Lower bounds from spin-reflection positivity for a 12-site piece of the square lattice in the Hubbard model

The sites, with one orbital each, lie on a square grid:

 1   2   3   4   5
 6   7   8   9  10
11  12

The 16 nearest-neighbour bonds are 1–2–3–4–5, 6–7–8–9–10, 11–12, 1–6, 2–7, 3–8, 4–9, 5–10, 6–11 and 7–12. The Hamiltonian is H = −t Σ hᵢⱼ + U Σ nᵢ↑nᵢ↓, where hᵢⱼ = Σσ (c†ᵢσ cⱼσ + h.c.) hops along a bond. Here t = 1 and U = 3, so energies are in units of t.

E(M) is the lowest energy of this finite lattice model with 12 electrons and Sᶻ = M, that is, with total spin at least M. We certify these energies and the spin gap.

Bounds are rounded outwards (lower ones down, upper ones up), unless marked ≈. Differences and percentages come from the printed numbers, and errors marked < are rounded up.

Sites 1, 3, 5, 7, 9 and 11 form one sublattice, against six in the other, and we start from half the difference, M = 0. Exchange particles and holes for the down spins, with a sign on one sublattice. A state becomes a 924×924 matrix W, indexed by the occupations a of six up electrons and b of six down holes. H acts as L(W) = TW + WT + D∘W, where T is the spinless hopping, ∘ multiplies entries, and D(a, b) = 18 − 3a·b. The cross term is minus a Gram matrix.

Replacing a Hermitian W by |W| can't raise that term and changes no other, so some lowest state has W₀ ⪰ 0 (Lieb). If W ≻ 0 and L(W) ⪰ eW, then E(0) tr(W₀W) = tr(W₀L(W)) ≥ e tr(W₀W). This matrix form of Barta's bound needs only 924×924 factorizations for 853,776 amplitudes. The one-electron levels are ±2.852, ±2.211, ±1.317, ±0.965, ±0.499 and ±0.250. W = 1 has L(W) = 2T, so the lowest six give e ≈ 2×(−8.094) = −16.188. The best determinant found gives −8.29420 and a converged Lanczos vector −9.25009. Errors below are measured from the latter, as shares of the correlation energy between the two, 0.95589.

The matrix exp(−βT) is a projected spin-density-wave state, and multiplying its entries by exp(−gD), a Gutzwiller factor, keeps it positive. With tr W² = 1 and δ = 10⁻⁷ added to the diagonal, the largest e and the Rayleigh quotient bracket E(0) (a dash is below −100):

β | g = 0 | g = 0.05 | g = 0.1 | g = 0.2 | g = 0.3
0.3 | [−11.6, −7.0] | [−12.0, −6.4] | [−12.4, −5.9] | [−13.1, −4.7] | [−13.8, −3.7]
0.5 | [−18.8, −8.29] | [−10.7, −8.1] | [−11.0, −7.7] | [−11.9, −6.6] | [−12.7, −5.4]
0.7 | [−68, −8.51] | [−17.0, −8.65] | [−10.21, −8.55] | [−11.1, −7.7] | [−12.0, −6.5]
1.5 | [–, −7.9] | [−49, −8.59] | [−19.0, −8.97] | [−11.5, −8.97] | [−11.5, −8.1]
3 | [–, −7.4] | [−63, −8.1] | [−34, −8.69] | [−23, −8.96] | [−19.3, −8.42]
10 | [–, −7.1] | [–, −7.9] | [–, −8.46] | [–, −8.78] | [–, −8.32]

The best lower bound here, at β = 0.7 and g = 0.1, errs by 100%, and the best upper bound, at β = 1.5 and g = 0.1, by 29%. The latter state's own lower bound is worse than that of W = 1. Lanczos vectors grown from W = 1 needn't be positive, so δ is tuned for their lower bounds.

steps | least eigenvalue of W | δ | E(0) ≥ | error | E(0) ≤ | error
4 | −0.02 | 0.1 | −12.63 | 354% | −7.835 | 148%
8 | −0.007 | 0.03 | −10.60 | 141% | −9.021 | 24%
12 | −0.002 | 0.03 | −11.66 | 252% | −9.215 | 3.7%
16 | −6×10⁻⁴ | 0.003 | −10.32 | 112% | −9.2465 | 0.38%
24 | −4×10⁻⁶ | 10⁻⁴ | −9.41 | 17% | −9.25007 | 0.0021%
32 | 4×10⁻⁷ | 10⁻⁵ | −9.2570 | 0.72% | −9.25009 | <0.002%

After 96 Lanczos steps, W's eigenvalues begin 0.706, 0.405, 0.211, 0.182 and 0.161. With δ = 10⁻⁹ it proves −9.25010 ≤ E(0) ≤ −9.25009, in 5.5 s. Other sectors go the same way.

M | size of W | free electrons | E(M) ≥ | E(M) ≤ | E(M) − E(M − 1)
0 | 924 | −16.188 | −9.2501 | −9.2500 | –
1 | 792 | −15.688 | −8.9770 | −8.9769 | [0.2730, 0.2732]
2 | 495 | −14.690 | −8.3750 | −8.3749 | [0.6019, 0.6021]
3 | 220 | −12.760 | −7.3575 | −7.3574 | [1.0174, 1.0176]
4 | 66 | −10.126 | −5.9268 | −5.9267 | [1.4306, 1.4308]
5 | 12 | −5.704 | −3.3598 | −3.3597 | [2.5669, 2.5671]
6 | 1 | 0.000 | 0.0000 | 0.0000 | [3.3597, 3.3598]

So the ground state is a singlet, and the lowest state of higher spin is 0.2730 to 0.2732 above it, against 0.500 for free electrons.